The lowest Pᵉ level of four bosons on a centre of charge 6: Temple's bound with correlated Gaussians

Four identical spinless bosons of unit mass and charge −1 move around a fixed charge Z = 6. In the continuum and in atomic units, H = Σᵢ(pᵢ²/2 − 6/rᵢ) + Σᵢ<ⱼ 1/rᵢⱼ. The sector Pᵉ has L = 1 and even parity, with multiplets at E₁ ≤ E₂ ≤ …. Enclose E₁.

Bounds and ranges are rounded outwards (lower ends down, upper ends up), with c, η and U − E₁ rounded up, and ρ − U and ρ − E₁ down. The tables' gaps and shares come from the printed numbers.

Without repulsion Pᵉ begins with 1s²2p3p at −42.5; 1s²2p4p at −41.625. With hydrogenic orbitals of charge ζ, the repulsion in 1s²2p3p Pᵉ is, in Slater integrals, F⁰(1s,1s) + 2F⁰(1s,2p) + 2G¹(1s,2p)/3 + 2F⁰(1s,3p) + 2G¹(1s,3p)/3 + F⁰(2p,3p) − F²(2p,3p)/5 − G⁰(2p,3p) + G²(2p,3p)/5 ≈ (5/8 + 118/243 + 224/6561 + 1783/8192 + 297/32768 + 0.09394 − 2022/390625 − 0.009909 + 0.002265)ζ ≤ 1.4526ζ. So E₁ ≤ (85/72)(ζ² − 12ζ) + 1.4526ζ, or −34.231 at ζ = 5.38. Temple's inequality needs a proved ρ ≤ E₂ above the trial energy U, and −41.625 falls 7.4 short of this one. Bazley's inequality 1/r₁₂ ≥ P(P r₁₂ P)⁻¹P gives solvable Hamiltonians below H, where P projects on pairs from a set of hydrogenic and compact Slater-type orbitals. All omitted orbitals of each l are lowered to the first of them (marked ≥) and feel no repulsion, so the lowest state that uses one is infinitely degenerate, and caps every bound.
orbitals | states | cap (core + omitted orbitals) | E₁ ≥ | E₂ ≥
no repulsion | – | – | −42.5 | −41.625
1s, 2p–4p | 21 | S + ≥3d, ≥3d at −37.241 | −37.241 | −37.241
1s, 2p–6p, 3d + 5 compact | 1341 | P° + ≥7p at −34.949 | −35.185 | −34.949
1s, 2p–6p, 3d + 9 compact | 4022 | P° + ≥7p at −34.863 | −35.091 | −34.863
1s, 2p–6p, 3d + 14 compact | 10688 | P° + ≥7p at −34.824 | −35.047 | −34.824
1s, 2p–7p, 3d + 14 compact | 13349 | P° + ≥8p at −34.738 | −35.046 | −34.771
1s, 2p–7p, 3d + 25 compact | 73299 | P° + ≥8p at −34.702 | −35.005 | −34.733
We take ρ = −34.733.

Let ψ be a normalized sum of Gaussians exp(−Σ aᵢⱼ rᵢ·rⱼ) times one component of u × v, with u and v linear in the rᵢ, projected on Pᵉ. Put U = ⟨H⟩, R = (H − U)ψ and σ = ‖R‖. No spectrum lies between E₁ and ρ, so ⟨(H − E₁)(H − ρ)⟩ ≥ 0, which is Temple's E₁ ≥ U − σ²/(ρ − U). Gaussians lack cusps, so it can pay to discount R at high momenta. Inserting a weight 1/(H + c) > 0 replaces σ² by (ρ + c)⟨R,(H + c)⁻¹R⟩. Split H into kinetic and potential energy, T + V. In this sector H ≥ −35.005, so a dilation gives 0.92T + V ≥ −35.005/0.92. Hence H + c ≥ 0.08(T + 4) for c = 38.37 ≥ 0.08 × 4 + 35.005/0.92. As (ρ + c)/0.08 ≤ 45.5, the weighted bound is E₁ ≥ U − 45.5η/(ρ − U), for any η ≥ ⟨R,(T + 4)⁻¹R⟩. In ball arithmetic, with gaps relative to a binding energy of about 0.578:
Gaussians | U | ρ − U | σ² | Temple | η | weighted | its gap | seconds
1 | −31.59 | not positive | 718 | no bound | 3.37 | no bound | – | 0.06
8 | −34.876 | 0.143 | 225 | −1609 | 0.0612 | −54.4 | 3400% | 1.1
30 | −34.9419 | 0.208 | 81.2 | −426 | 0.00406 | −35.831 | 154% | 5.9
80 | −34.94683 | 0.213 | 27.5 | −165 | 4.58×10⁻⁴ | −35.0447 | 17% | 24
200 | −34.947298 | 0.214 | 9.65 | −80.1 | 4.62×10⁻⁵ | −34.95713 | 1.7% | 120
450 | −34.9473369 | 0.214 | 3.46 | −51.2 | 5.71×10⁻⁶ | −34.94856 | 0.21% | 620

To get η, use 1/(T + 4) ≤ 2.61 Σ t·exp(−tT) over t = 0.1, 0.01, …. For three of the bases, here is ⟨R,exp(−tT)R⟩ with its rounded share of the sum. At all smaller t it's replaced by σ².
t | eight Gaussians | 80 Gaussians | 450 Gaussians
0.1 | 0.0287 (12%) | 1.56×10⁻⁴ (8.9%) | 2.49×10⁻⁶ (11%)
0.01 | 0.692 (30%) | 0.00486 (28%) | 7.22×10⁻⁵ (33%)
0.001 | 8.32 (36%) | 0.0537 (31%) | 6.63×10⁻⁴ (30%)
10⁻⁴ | 38.2 (16%) | 0.341 (19%) | 0.00314 (14%)
10⁻⁵ | 125 (5.3%) | 1.48 (8.4%) | 0.0129 (5.9%)
10⁻⁶ | – | 5.52 (3.1%) | 0.0496 (2.3%)
10⁻⁷ | – | – | 0.220 (1.0%)
the rest | 225 (1.1%) | 27.5 (1.7%) | 3.46 (1.8%)

The last bound loses 45.5 × 5.71×10⁻⁶/0.214 = 0.00121, where Temple's loses 3.46/0.214 = 16.2. Down the ladder the residual's effective kinetic energy σ²/η runs 210, 3700, 20000, 60000, 210000, 610000, against ⟨T⟩ ≈ 34.9. The earlier U lie 1.0, 1.2, 1.3, 1.1 and 0.84 times their η above the last U, whereas the bound has to allow for an error of 213η. The weighted bound first beats the comparison's −35.005 at 200 Gaussians. With ρ = −41.625, −37.241 or −34.949 there would be no bound. Choosing the share of T and c afresh, the last gap would be 0.51% with ρ = −34.863, 0.36% with ρ = −34.824, 0.25% with ρ = −34.771 and 0.17% if ρ reached −34.679, a separate upper bound on E₂.

Thus −34.94856 ≤ E₁ ≤ −34.9473369, with the lower bound from the weighted column at 450 Gaussians. A core with L = 0 and even parity can't couple with a free boson to Pᵉ. The Pᵉ continuum starts at the lowest P° level of three bosons, which a separate calculation puts in [−34.3698, −34.3696]. So E₁ is bound by 0.5775 to 0.5790. By Eckart, at most (U − E₁)/(ρ − E₁) ≤ 0.00123/0.215 ≤ 0.0058 of ψ's weight is in other levels. Uncertified, ψ has ⟨rᵢ⟩ = 1.373, ⟨rᵢⱼ⟩ = 2.394, ⟨1/rᵢ⟩ = 3.1798 and ⟨1/rᵢⱼ⟩ = 1.070, so ⟨V⟩ = −24 × 3.1798 + 6 × 1.070 ≈ −69.90.

The same method at other charges:
Z | ρ without repulsion | ρ with Bazley's | Gaussians | U | η | weighted
4 | −18.5 | −14.2531 | 450 | −14.2259965 | 3.85×10⁻⁶ | no bound
10 | −115.625 | −103.53 | 450 | −104.703599 | 1.06×10⁻⁵ | −104.70514
18 | −374.625 | −352.14 | 450 | −357.533702 | 4.52×10⁻⁵ | −357.53786